Gap at charge neutrality of a Dirac cone in a hexagonal superlattice with plane group p6

In the infinite plane, H = σ·p + U + mσz with p = −i∇ and

U = 0.3 C₁ + 0.1 C₂
m = 0.5 + 0.1 C₃
C₁ = cos x + cos y + cos(x − y)
C₂ = cos(2x − y) + cos(x − 2y) + cos(x + y)
C₃ = cos(3x − 2y) + cos(2x + y) + cos(x − 3y)

The coordinates are the phases of the reciprocal basis vectors b₁ and b₂, the second anticlockwise of the first, and energies are in units of ħ|b₁| times the cone's velocity. Reciprocal vectors G = (h, j) have integer entries, and |G|² = h² + hj + j². Number the bands in order as …, −1, 1, …, continuing from the bare cones. Bound Δ = min E₁(k) − max E₋₁(k).

Bounds, including those on ‖W‖ and |k| below, are rounded outwards (lower ones down, upper ones up). Percentages and bounds on Δ come from the printed numbers.

Subdivision and term-by-term estimates bound the two entries of W = U + mσz: −0.01 ≤ 0.5 + 0.3 C₁ + 0.1 C₂ + 0.1 C₃ ≤ 2 and −1.03 ≤ −0.5 + 0.3 C₁ + 0.1 C₂ − 0.1 C₃ ≤ 0.41. So ‖W‖ ≤ 2.

H has no lowest level, so a truncated matrix A gives no bound by itself. In the window |E| < 0.68, and for |k| ≤ 0.578, an omitted wave keeps a margin d = |G| − 0.578 − 2 − 0.68. If every d is positive, the omitted block of H − E has an inverse between ±1/d, even while W is being switched on. So by the Schur complement, with N states kept, bands −1 and 1 lie between levels N/2 and N/2 + 1 of A − R and the same levels of A + R, where R = Σ W|p⟩⟨p|W/d over the omitted states. A bound counts only if it falls inside the window. Where a coarse search puts the edges:

states | least d | E₋₁ at Γ, in A | certified | E₁ at Γ, in A | certified
14 | (√3 − 0.578) − 2.68 ≈ −1.53 | −0.3373 | no bound | 0.4205 | no bound
38 | (√7 − 0.578) − 2.68 ≈ −0.61 | −0.2951 | no bound | 0.4200 | no bound
86 | (√13 − 0.578) − 2.68 ≈ 0.35 | −0.2955 | [−0.2978, −0.2934] | 0.4192 | [0.4184, 0.4199]
170 | (√25 − 0.578) − 2.68 ≈ 1.74 | −0.29567 | [−0.29567, −0.29566] | 0.41919 | [0.41919, 0.41920]

In A, E₋₁ is too low with 14 states and too high with 38 or 86 states, and E₁ is too high with 14 or 38 states. The lattice's symmetries, with the spin turned to match, leave 1/6 of the zone, a triangle with corners Γ = (0, 0), K′ = (2/3, −1/3) and K = (1/3, 1/3).

k | bare cones | E₋₁ | E₁
Γ | 0, 0 | [−0.296, −0.295] | [0.419, 0.420]
(1/2, 0) | −0.50, 0.50 | [−0.371, −0.370] | [0.562, 0.563]
K′ | −0.58, 0.58 | [−0.379, −0.378] | [0.586, 0.587]

A is affine in k. On a triangle, the top Ritz value of A + R in the centre's states up to band −1 is convex, and so greatest at a corner. Six triangles give E₋₁ ≤ −0.292:

corners | top Ritz value there
Γ, (1/12, −1/24), (1/12, 1/12) | −0.292, −0.297, −0.302
(1/12, −1/24), (1/6, −1/12), (1/12, 1/12) | −0.297, −0.305, −0.302
(1/12, 1/12), (1/6, −1/12), (1/6, 1/6) | −0.306, −0.295, −0.329
(1/6, −1/12), (1/3, −1/6), (1/6, 1/6) | −0.301, −0.328, −0.318
(1/6, 1/6), (1/3, −1/6), K | −0.334, −0.297, −0.351
(1/3, −1/6), K′, K | −0.319, −0.347, −0.319

For E₁, add to A − R a large multiple of the projector on the centre's states up to band −1. By its rank, the least eigenvalue is still at most the level that bounds E₁. That is concave, and so least at a corner. Six triangles give E₁ ≥ 0.415:

corners | least eigenvalue there
Γ, (1/12, −1/24), (1/12, 1/12) | 0.415, 0.421, 0.430
(1/12, −1/24), (1/6, −1/12), (1/12, 1/12) | 0.421, 0.433, 0.430
(1/12, 1/12), (1/6, −1/12), (1/6, 1/6) | 0.435, 0.422, 0.473
(1/6, −1/12), (1/3, −1/6), (1/6, 1/6) | 0.429, 0.472, 0.460
(1/6, 1/6), (1/3, −1/6), K | 0.479, 0.435, 0.552
(1/3, −1/6), K′, K | 0.462, 0.548, 0.514

Conversely, E₋₁ ≥ −0.295670 at Γ and E₁ ≤ 0.419199 there too, so Δ ≤ 0.714869. The slack is the distance to that, as a share of its size. Now bisect the worst cell repeatedly, each half keeping its parent's bound if that is better.

triangles | max E₋₁ ≤ | min E₁ ≥ | Δ ≥ | slack | time
6 + 6 | −0.2922 | 0.4152 | 0.7074 | 1.0% | 0.7 s
24 + 24 | −0.295664 | 0.419191 | 0.714855 | 0.0020% | 2.9 s

So 0.714855 ≤ Δ ≤ 0.714869. Discarding the cells whose bounds rule them out puts the maximum within 0.0091 of Γ and the minimum within 0.0091 of Γ, up to symmetry.